Temple and Schur bounds for Cr₄V as an edge-capped cubane

Sites 1, 2, 3, 4 are Cr³⁺ (s = 3/2); site 5 is V⁴⁺ (s = 1/2). H = Σ J Sᵢ·Sⱼ over 8 bonds (model values, cm⁻¹):
J = 34 on 1–5
J = 30 on 2–5
J = 16 on 1–2, 1–3, 1–4, 2–3
J = 14 on 2–4
J = 9 on 3–4
Bound E(S), the lowest energy of total spin S, and find the ground state's spin.

Bounds are rounded outwards (lower ones down, upper ones up), and the squared elements w and the terms of Schur's sum are rounded up. Errors and differences come from the printed numbers.

With S(…) summing spins, H is H₀ = 9 S₃·S₄ + 16 S₁·S(3,4,5) + 16 S(1,3,4,5)·S₂ plus V = 18 S₁·S₅ − 2 S₂·S₄ + 14 S₂·S₅. If S(3,4), S(3,4,5) and S(1,3,4,5) have spins a, b and c, H₀ has Kambe's levels ε = 4.5 a(a+1) − 8 b(b+1) + 8 S(S+1) − 93.75. Piece by piece,
  14 S₅·S(1,2) ≥ −14×(1/2)×(3 + 1) = −28
  4 S₁·S₅ ≥ −4×(1/2)×(3/2 + 1) = −5
  −2 S₂·S₄ ≥ −2×(3/2)×(3/2) = −4.5
Pairs in several pieces get their full J: 14 + 4 = 18 on 1–5. So V ≥ −28 − 5 − 4.5 = −37.5.

By Weyl, a sector's nth level is at least its nth ε − 37.5; ρ is this bound for n = 2. Its first Kambe state has ⟨H⟩ = η ≥ E, where each bond of V adds J × projection factors × the dot product of the groups it joins. V's squared elements w to other states follow from 6j symbols, and only nonzero ones are listed. Temple gives E ≥ η − Σw/(ρ − η) if η < ρ. The Schur complement gives E ≥ L if L < ρ and Σ w/(ε − 37.5 − L) ≤ η − L.

S = 1/2, 13 multiplets: (a, b, c) = (3, 7/2, 2) at ε = −159.75, (2, 5/2, 1) at −130.75, (2, 5/2, 2) at −130.75, (1, 3/2, 1) at −108.75, …
  η = −159.75 + 18×(1/7)×(−27/4) − 2×(9/14)×(−9/2) + 14×(3/14)×(−9/2) = −5175/28, between −184.8215 and −184.8214, and ρ = −168.25.
  To (2, 5/2, 1) at −130.75: w = 2²×3/8 = 1.5
  To (2, 5/2, 2) at −130.75: w = 2²×27/56 < 1.929
  To (3, 5/2, 1) at −103.75: w = (−2 − 2×14)²×3/56 < 48.22
  To (3, 5/2, 2) at −103.75: w = (8×18 − 3×2 − 6×14)²×3/392 < 22.32
  Temple: E ≥ −184.8215 − 73.969/16.5714 ≥ −189.286.
  Schur: L = −186.566 works, as 1.5/18.316 + 1.929/18.316 + 48.22/45.316 + 22.32/45.316 ≤ 0.0819 + 0.1054 + 1.0641 + 0.4926 = 1.744 ≤ 1.7445.

S = 3/2, 20 multiplets: (a, b, c) = (3, 7/2, 2) at ε = −135.75, (3, 7/2, 3) at −135.75, (2, 5/2, 1) at −106.75, (2, 5/2, 2) at −106.75, …
  η = −135.75 + 18×(1/7)×(−27/4) − 2×(9/14)×(−3) + 14×(3/14)×(−3) = −158.25. The lowest ε is degenerate, so Weyl's E ≥ −173.25 stands.

Diagonalization certifies −185.57027 ≤ E(1/2) ≤ −185.57026. Errors from that upper end, relative to η − E ≈ −184.8214 + 185.57026 = 0.74886, with Schur and Ritz keeping the lowest Kambe states exactly:
  Weyl: ≥ −197.25 (1560%)
  Temple: ≥ −189.286 (496%)
  1 state: ≥ −186.566 (133%), ≤ −184.8214 (100%)
  3 states: ≥ −186.489 (123%), ≤ −184.927 (86%)
  5 states: ≥ −186.489 (123%), ≤ −184.927 (86%)
  9 states: ≥ −185.5725 (0.30%), ≤ −185.5680 (0.30%)
  11 states: ≥ −185.57027 (<0.01%), ≤ −185.57025 (<0.01%)
Second-order perturbation theory, −184.8214 − 1.5/29 − 1.929/29 − 48.22/56 − 22.32/56 ≈ −186.199, is too low by 84% of η − E.

For other spins Weyl gives E(5/2) ≥ −133.25 from (3, 7/2, 2), E(7/2) ≥ −77.25 from (3, 7/2, 2), E(9/2) ≥ −5.25 from (3, 7/2, 3), and no less for the rest. So S = 1/2 is lowest, by between −173.25 + 185.57026 = 12.32026 and −158.25 + 185.57027 = 27.32027 cm⁻¹.